Proving the ground-state spin of a seven-site cluster with 20 bonds as the repulsion varies

The seven sites have one orbital each, and the 20 bonds are 1–2–…–7, 1–3, 1–4, 1–6, 1–7, 2–4, 2–5, 2–6, 2–7, 3–5, 3–6, 3–7, 4–6, 4–7 and 5–7. The Hamiltonian is H = −t Σ hᵢⱼ + U Σ nᵢ↑nᵢ↓, where hᵢⱼ = Σσ (c†ᵢσ cⱼσ + h.c.) hops along a bond. Here t = 1, so energies are in units of t.

E(S) is the finite model's lowest energy with seven electrons and total spin S. Which spin is lowest at each point of 2 ≤ U ≤ 8?

Lower bounds are rounded down, intervals where the spin is proved are rounded inwards, and those that contain a crossing outwards. Percentages come from the printed intervals.

The one-electron levels are −5.742, 0, 1 (four times) and 1.742, so seven free electrons leave an open shell, with three in the four orbitals at 1. Values on a grid prove nothing in between, but each E is a minimum of functions linear in U, and so is concave. It therefore lies above the chord through any two lower bounds, between their points, and below the straight line ⟨H(U)⟩ of any one trial state, whose slope is that state's number of doubly occupied sites. The lower bounds below come from verified Cholesky factorizations (the numbers of multiplets are 784 for S = 1/2 and 392 for S = 3/2; 1.4 s in all), and the lines from the lowest state at each point, rounded upwards.

U | E(1/2) ≥ | line above E(1/2) | E(3/2) ≥ | line above E(3/2) | other spins ≥
2 | −6.1646 | −8.1214 + 0.9785U | −6.0876 | −8.1906 + 1.0516U | −5.7993
3 | −5.2762 | −7.6761 + 0.8U | −5.1962 | −7.139 + 0.6477U | −5.0227
3.6 | −4.8263 | −7.351 + 0.7014U | −4.8217 | −6.9839 + 0.6007U | −4.5850
4 | −4.5580 | −7.1222 + 0.6411U | −4.5877 | −6.8653 + 0.5695U | −4.3068
4.5 | −4.3009 | −6.3552 + 0.4566U | −4.3127 | −6.7013 + 0.5309U | −3.9762
4.65 | −4.2332 | −6.3051 + 0.4456U | −4.2339 | −6.649 + 0.5194U | −3.8809
5 | −4.0816 | −6.1875 + 0.4212U | −4.0567 | −6.5221 + 0.4932U | −3.6658
6 | −3.6921 | −5.8503 + 0.3598U | −3.5998 | −6.1303 + 0.4218U | −3.1107
8 | −3.0722 | −5.199 + 0.2659U | −2.8813 | −5.3015 + 0.3026U | −2.2669

The lines above E(1/2) from U = 6 and 8 meet at U ≈ 6.936, at a height of −3.3547. The nearest rival chord, under E(3/2), is at −3.2635 there and clears both ends too, so S = 1/2 on that whole interval. Between U = 3.6 and 4, the chord under E(3/2) minus the line −7.351 + 0.7014U above E(1/2) goes from 0.00426 to −0.0423, which gives S = 1/2 from 3.6 up to 3.636. Between U = 4 and 3.6, the chord under E(1/2) minus the line −6.8653 + 0.5695U above E(3/2) goes from 0.0293 to −0.0112, which gives S = 3/2 from 4 down to 3.711. The points were chosen one at a time, each near the middle of a long stretch that was still open. Using every interval's chords and the lines from its two ends, they decide this much:

point added | proved | share of the range left open
2 and 8 | S = 1/2 on (2, 2.17) and (7.3, 8) | 86%
4 | S = 1/2 on (2, 2.33) and (6.82, 8); S = 3/2 on (3.88, 4.14) | 71%
6 | S = 1/2 on (2, 2.33) and (5.32, 8); S = 3/2 on (3.88, 4.21) | 44%
3 | S = 1/2 on (2, 3.41) and (5.32, 8); S = 3/2 on (3.81, 4.21) | 25%
5 | S = 1/2 on (2, 3.41) and (4.78, 8); S = 3/2 on (3.81, 4.31) | 15%
4.5 | S = 1/2 on (2, 3.41) and (4.73, 8); S = 3/2 on (3.81, 4.62) | 8.5%
3.6 | S = 1/2 on (2, 3.636) and (4.721, 8); S = 3/2 on (3.671, 4.622) | 2.2%
4.65 | S = 1/2 on (2, 3.636) and (4.664, 8); S = 3/2 on (3.671, 4.656) | 0.72%

The doublet and the quartet cross somewhere in 3.636 ≤ U ≤ 3.671. At U = 3.6 their lines' slopes are 0.7014 and 0.6007, so raising U favours the quartet. The quartet and the doublet cross somewhere in 4.656 ≤ U ≤ 4.664. At U = 4.65 their lines' slopes are 0.5194 and 0.4456, so raising U favours the doublet.